Quantum Max Cut on a graph with 11 vertices and 20 edges

On 11 qubits, hᵢⱼ = (1 − SWAPᵢⱼ)/2 projects on a singlet. Bound the top eigenvalue λ of Σ hᵢⱼ over the 20 edges 1–2, 1–6, 1–11, 2–3, 2–4, 2–11, 3–4, 3–6, 4–5, 4–8, 5–6, 5–8, 6–7, 6–10, 7–8, 7–9, 8–9, 9–10, 9–11, 10–11.

Bounds are rounded outwards (lower ones down, upper ones up). Percentages come from the printed bounds, and the share of λ that the matching achieves is rounded down.

Any state's score bounds λ from below. A maximum cut, {1,3,5,7,8,10,11} | {2,4,6,9}, misses 1–11, 2–4, 5–8, 7–8, 10–11, and scores 15/2 as a product state. Singlets on the matching 2–4, 3–6, 5–8, 7–9, 10–11 leave 1/4 on the other edges, and score 5 + 15/4 = 8.75.

From above, a star of d edges has Σh ≤ (d+1)/2, so the positive parts of 2⟨h⟩ − 1 form a fractional matching. Its dual, yᵢ + yⱼ ≥ 1 with y = 1/2 on every vertex, gives λ ≤ (20 + 5.5)/2 = 12.75.

Squares of Hermitian operators are nonnegative, and expand by h² = h and {hᵢⱼ, hᵢₖ} = (hᵢⱼ + hᵢₖ − hⱼₖ)/2. Images are under the 10 symmetries generated by (2 11)(3 10)(4 9)(5 7) and (1 3)(4 11)(5 10)(8 9).
  (3 − (h₁,₆ + h₃,₆ + h₅,₆ + h₆,₇ + h₆,₁₀))² = 9 − 3(h₁,₆ + h₃,₆ + h₅,₆ + h₆,₇ + h₆,₁₀) − 0.5(h₁,₃ + h₁,₅ + h₁,₇ + h₁,₁₀ + h₃,₅ + h₃,₇ + h₃,₁₀ + h₅,₇ + h₅,₁₀ + h₇,₁₀), weight 2
  (3 − 2(h₁,₂ + h₁,₁₁ + h₂,₁₁))² = 9 − 6(h₁,₂ + h₁,₁₁ + h₂,₁₁), weight 1, 5 images
The weighted sum is ≥ 0, with constant 2×9 + 5×9 = 63. Dropping non-edges, each coefficient of −h should reach 6:
  10 edges like 1–2: 6
  1–6, 3–6, 5–6, 6–7, 6–10: 2×3 = 6
  2–4, 2–11, 4–8, 8–9, 9–11: 6
So λ ≤ 63/6 = 10.5.

Diagonalization certifies 10.0038 ≤ λ ≤ 10.0039. Measured from the lower end, the stars are 27% off and these squares 5.0%. At level k of a hierarchy, a semidefinite program finds the best sum of squares of degree-k polynomials in Paulis or swaps:
  Pauli level 1 (9 moments): λ ≤ 14.1023, 41% off
  swap level 1 (123 moments): λ ≤ 10.3627, 3.6% off
  Pauli level 2 (123 moments, 0.1 s): λ ≤ 10.2484, 2.4% off
  swap level 1 plus products of two edges (605 moments, 1 s): λ ≤ 10.0258, 0.22% off

Uncertified ⟨h⟩ at swap level 1 (in brackets, one of several top eigenstates, symmetrized), for one edge of each symmetry class: 0.51 (0.51) on 1–2, 0.58 (0.57) on 1–6, 0.47 (0.41) on 2–4.

Total spin 11/2 scores 0. For each lower total spin S, the top eigenvalue, and its bound from swap level 1 with ⟨hS²⟩ = S(S+1)⟨h⟩ imposed:
  S = 9/2, irrep [10,1], dimension 11 − 1 = 10: x/2 ≈ 3.366, where x² − 10x + 22 = 0; bound 3.385
  S = 7/2, irrep [9,2], dimension 55 − 11 = 44: 6.088; bound 6.366
  S = 5/2, irrep [8,3], dimension 165 − 55 = 110: 8.352; bound 8.620
  S = 3/2, irrep [7,4], dimension 330 − 165 = 165: 9.627; bound 10.053
  S = 1/2, irrep [6,5], dimension 462 − 330 = 132: 10.004; bound 10.350
Only S = 1/2 and 3/2 have bounds reaching λ.

By the printed squares alone, the matching achieves 8.75/10.5 ≥ 83.3% of λ.